The equation of state of the Kondo–Hubbard model on the dimerized chain

Spin-½ electrons move on an infinite one-dimensional lattice with sites A and B in each cell. Each site i also has a localized spin ½, labelled i′. Each cell's bonds, with the far end's cell offset in brackets, are of two types:
  α (strong): A–B, with t = 1
  β (weak): B–A(1), with t = 0.5
Each site has two bonds.

  H = −Σ_bonds t T_ij + Σ_sites [U d_i + J_K S_i·S_i′],

with T_ij = Σ_σ (c†_iσ c_jσ + h.c.), n_i = n_i↑ + n_i↓, d_i = n_i↑ n_i↓ and S_i the spin at i. Here U = 10 and J_K = −2. Let e(n) be the ground-state energy per site at n electrons per site. What do bounds on it prove about the chemical potential, the charge gap at n = 1/2 and phase separation?

Bounds are rounded outwards (lower ones down, upper ones up), and the lines' intercepts down; a tiny safety margin can shift even round values. Percentages come from the printed numbers.

Lower bounds come from Anderson's argument. In a symmetry-averaged state equivalent terms have equal means, so one cell of H − μ Σ n_i has the same mean as any cluster operator h with the same total coefficient for each type of term. That mean is at least the lowest level of h over all particle numbers. All sites are equivalent. The coefficients are optimized on the sites A0 B0 A1, and then on A0 B0 A1 B1 A2, there with T_ij and S_i·S_j allowed on further pairs, in 10 s a point. Sites are named by position, so B1 is site B of cell 1. Upper bounds are from matrix-product states of bond dimension up to 56. The gap between the two is given relative to the energy that the upper bound gains over uncorrelated sites, filled at random so as to minimize just the on-site terms.

At n = 1/2, with sites numbered from 1 as listed, the coefficients on three sites, at μ = −0.59, round to
  h = −T_12 − 0.5 T_23 − 0.23 S_1·S_1′ − 3.46 S_2·S_2′ − 0.31 S_3·S_3′ + 5.35 d_1 + 9.74 d_2 + 4.91 d_3 + 0.1 n_1 + 0.98 n_2 + 0.1 n_3.
With 0, 1, 2, … electrons the lowest levels are about 0.00, −1.042, −1.042, −0.28, 4.79, 10.58, 22.36. The proved minimum gives e ≥ [−1.0420 − 0.59]/2 = −0.8160.

The table's other lower bounds, including all those on 5 sites, come from separate certificates that are not shown. Unless stated otherwise, what follows uses the better lower bound in each row. Each certificate holds at every density, as a line of slope μ below e(n).
n | lower bound, 3 sites | lower bound, 5 sites | upper bound | uncorrelated sites | gap | the better bound's line
1/4 | −0.5001 | −0.4816 | −0.4671 | −0.1250 | 4.2% | −0.0844 − 1.589n
1/2 | −0.8160 | −0.7897 | −0.7844 | −0.2500 | 0.99% | −0.4927 − 0.594n
3/4 | −0.8274 | −0.7791 | −0.7608 | −0.3750 | 4.7% | −1.0026 + 0.298n
1 | −0.6582 | −0.6498 | −0.6492 | −0.5000 | 0.40% | −5.6468 + 4.997n
5/4 | 1.6726 | 1.7210 | 1.7395 | 2.1250 | 4.8% | −10.4053 + 9.701n
3/2 | 4.1840 | 4.2103 | 4.2156 | 4.7500 | 0.99% | −11.6792 + 10.593n
7/4 | 6.9999 | 7.0184 | 7.0329 | 7.3750 | 4.2% | −13.2624 + 11.589n
Exactly, e(0) = 0 and e(2) = 10.

Since e is convex, its slopes on either side of n lie between those of any chords to a lower and a higher density. The best chords give:
  n = 1/4: μ ≥ (−0.4816 − 0)/0.25 ≥ −1.93 and μ ≤ (−0.7844 + 0.4816)/0.25 ≤ −1.21
  n = 1/2: μ ≥ (−0.7897 + 0.4671)/0.25 ≥ −1.30 and μ ≤ (−0.7608 + 0.7897)/0.25 ≤ 0.12
  n = 3/4: μ ≥ (−0.7791 + 0.7844)/0.25 ≥ 0.02 and μ ≤ (−0.6492 + 0.7791)/0.25 ≤ 0.52
  n = 1: μ ≥ (−0.6498 + 0.7608)/0.25 ≥ 0.44 and μ ≤ (1.7395 + 0.6498)/0.25 ≤ 9.56
  n = 5/4: μ ≥ (1.7210 + 0.6492)/0.25 ≥ 9.48 and μ ≤ (4.2156 − 1.7210)/0.25 ≤ 9.98
  n = 3/2: μ ≥ (4.2103 − 1.7395)/0.25 ≥ 9.88 and μ ≤ (7.0329 − 4.2103)/0.25 ≤ 11.30
  n = 7/4: μ ≥ (7.0184 − 4.2156)/0.25 ≥ 11.21 and μ ≤ (10 − 7.0184)/0.25 ≤ 11.93
The charge gap at n = 1/2, the jump of the slope, is at most 0.12 + 1.30 = 1.42. Chords cannot show that it is positive.

If two densities coexist, e is linear between them. That rules out these pairs, and any that enclose them:
  0 and 1/2: mixed with weights 1/2 and 1/2, they have energy at least −0.3949, but e(1/4) ≤ −0.4671;
  1/4 and 3/4: mixed with weights 1/2 and 1/2, they have energy at least −0.6304, but e(1/2) ≤ −0.7844;
  1/2 and 1: mixed with weights 1/2 and 1/2, they have energy at least −0.7198, but e(3/4) ≤ −0.7608;
  3/4 and 5/4: mixed with weights 1/2 and 1/2, they have energy at least 0.4709, but e(1) ≤ −0.6492;
  1 and 3/2: mixed with weights 1/2 and 1/2, they have energy at least 1.7802, but e(5/4) ≤ 1.7395;
  5/4 and 7/4: mixed with weights 1/2 and 1/2, they have energy at least 4.3697, but e(3/2) ≤ 4.2156;
  3/2 and 2: mixed with weights 1/2 and 1/2, they have energy at least 7.1051, but e(7/4) ≤ 7.0329.

At a given μ the density minimizes e − μn. A line a + sn and a trial value Φ of e − μn then require a + (s − μ)n ≤ Φ.
  At μ = 1 the state with n = 1 reaches −1.6492, so n ≥ (−1.6492 + 1.0026)/(0.298 − 1) ≥ 0.92 and n ≤ (−1.6492 + 5.6468)/(4.997 − 1) ≤ 1.01.
  At μ = 3.5 the state with n = 1 reaches −4.1492, so n ≥ (−4.1492 + 1.0026)/(0.298 − 3.5) ≥ 0.98 and n ≤ (−4.1492 + 5.6468)/(4.997 − 3.5) ≤ 1.01.
  At μ = 6.5 the state with n = 1 reaches −7.1492, so n ≥ (−7.1492 + 5.6468)/(4.997 − 6.5) ≥ 0.99 and n ≤ (−7.1492 + 10.4053)/(9.701 − 6.5) ≤ 1.02.
  At μ = 9 the state with n = 1 reaches −9.6492, so n ≥ (−9.6492 + 5.6468)/(4.997 − 9) ≥ 0.99 and n ≤ (−9.6492 + 10.4053)/(9.701 − 9) ≤ 1.08.